Barta bounds for the 2pσ level of FO¹⁶⁺ at R = 1.2

An electron in ℝ³ has H = −½Δ − 9/r_A − 8/r_B in atomic units, with A and B fixed 1.2 apart. With ξ = (r_A+r_B)/1.2 and η = (r_B−r_A)/1.2, 2pσ is f(ξ)g(η), where f has no node and g has one node. We enclose its energy E without any integral.

Bounds are rounded outwards (lower ones down, upper ones up). Gaps come from the printed bounds.

For E = −(25/18)p², 2r_Ar_B(H−E) acts on fg as the sum of
X = −(ξ²−1)∂² − 2ξ∂ + p²(ξ²−1) − 20.4ξ and Y = −(1−η²)∂² + 2η∂ + p²(1−η²) − 1.2η.
X's lowest eigenvalue α and Y's second β grow with p and cancel at 2pσ, so α + β ≥ 0 at some p proves E ≥ −(25/18)p². Barta's inequality, applied between the nodes, keeps them within the ranges of Xf/f and Yg/g for trial functions with the right numbers of nodes. These ratios have poles unless Xf and Yg vanish at the nodes.

From below, take p = 5.34, t = (ξ−1)/(ξ+1) in [0,1), and f = (ξ+1)^(0.911) e^(−5.34ξ)h(t). Then Xf/f has the term (10.68×1.911 − 20.4)ξ ≥ 0.00948, and the rest is −10.6405 − 0.8299t − [t(1−t)²h″ + (1 − 21.538t − 0.822t²)h′]/h. Put h = exp(∫v dt) with v = 0.038. That makes the rest
−10.6785 − 0.0129t + 0.0341t² − 0.0014t³,
whose turning and end values are −10.6785 at t = 0, −10.6797 at 0.19 and −10.6587 at 1. Adding the ξ term's 0.00948, α ≥ −10.671.
Put g = (η−0.817)exp(∫v dη) with v = ℓ + (η−0.817)(6.153 + 3.337η + 0.845η²), where ℓ ≈ 2.4571 has the least degree that makes Yg vanish at 0.817. Then Yg/g = 28.5156 − 1.2η − 28.5156η² − (1−η²)(10.0313 − 12.3194η + 0.6737η² + 13.7951η³ + 12.7958η⁴ + 4.4728η⁵ + 0.7140η⁶) + 2η(−2.5699 + 3.4267η + 2.6466η² + 0.845η³) − (6.2912 + 1.7599η − 10.616η² − 6.674η³ − 1.69η⁴), the last bracket coming from differentiating the factor (η−0.817). That is
12.1932 + 4.2196η − 1.6887η² − 14.1472η³ − 8.7421η⁴ + 9.3223η⁵ + 12.0817η⁶ + 4.4728η⁷ + 0.7140η⁸,
whose turning and end values are 10.6907 at η = −1, 10.6874 at −0.95, 10.6936 at −0.78, 10.6929 at −0.70, 12.9032 at 0.27, 10.6968 at 0.74 and 18.4257 at 1. So β ≥ 10.687, α + β ≥ 0.016, and E ≥ −(25/18)(5.34)² ≥ −39.605. Here and below, coefficients are shown rounded, but each step and value uses the exact ones.

From above, take p = 5.2, and f = (ξ+1)^(0.96) e^(−5.2ξ). Then Xf/f has the term (10.4×1.96 − 20.4)ξ ≤ −0.016, and the rest is −10.944 − 0.922t, which runs from −10.944 at t = 0 to −11.866 at 1. Adding the ξ term's −0.016, α ≤ −10.96.
Put g = (η−0.48)exp(∫v dη) with v = ℓ + (η−0.48)(5.5 + 1.8η − 0.7η²), where ℓ ≈ 0.624 has the least degree that makes Yg vanish at 0.48. Then Yg/g = 27.04 − 1.2η − 27.04η² − (1−η²)(8.701 − 14.423η + 10.779η² + 22.628η³ − 1.928η⁴ − 2.990η⁵ + 0.49η⁶) + 2η(−2.016 + 4.636η + 2.136η² − 0.7η³) − (8.401 + 2.353η − 12.4η² − 3.6η³ + 1.4η⁴)
= 9.937 + 6.838η − 7.445η² − 29.179η³ + 9.907η⁴ + 25.618η⁵ − 2.418η⁶ − 2.990η⁷ + 0.49η⁸,
whose turning and end values are 10.184 at η = −1, 10.753 at −0.90, 7.863 at −0.39, 10.807 at 0.22, 6.955 at 0.78 and 10.758 at 1. So β ≤ 10.81, α + β ≤ −0.15, and E ≤ −(25/18)(5.2)² ≤ −37.5.

At p = 5.34, α's floor −10.671 becomes −11.47 without the coefficient 0.038. At p = 5.34, β's floor 10.687 becomes 8.15 with the node 0.817 at 0.767, 8.95 with the node 0.817 at 0.867, −11.67 without the coefficient 6.153, −12.04 without the coefficient 3.337 and 7.61 without the coefficient 0.845. Without (ξ+1)^(0.911), Xf/f would fall like −9.72ξ and give no bound.

Tuning p, the nodes and the polynomials in the two exponents, of the listed degrees in t and η, gives these bounds on E. It starts from a fit to the finite-difference results below. The slack is how far the floors lie under α and β at the true p.
degrees | lower | upper | gap/(−E) | slack under α, β | time
0, 1 | −118 | −18 | 253% | 0.8, 9 | 0.1 s
0, 2 | −50.9 | −33.2 | 45% | 0.8, 2 | 0.1 s
1, 3 | −39.7 | −36.6 | 7.8% | 6×10⁻⁵, 0.04 | 0.2 s
1, 4 | −39.6 | −38.3 | 3.3% | 6×10⁻⁵, 0.007 | 0.4 s
2, 5 | −39.56 | −39.38 | 0.46% | 2×10⁻⁶, 0.009 | 0.9 s
3, 7 | −39.5243 | −39.5216 | 0.0068% | <10⁻⁶, 0.0003 | 0.6 s
4, 9 | −39.5242 | −39.5208 | 0.0086% | <10⁻⁶, 0.0004 | 1.3 s

Finite differences, uncertified, give E ≈ −39.5232 and α = −β ≈ −10.68, with g vanishing at η ≈ 0.678.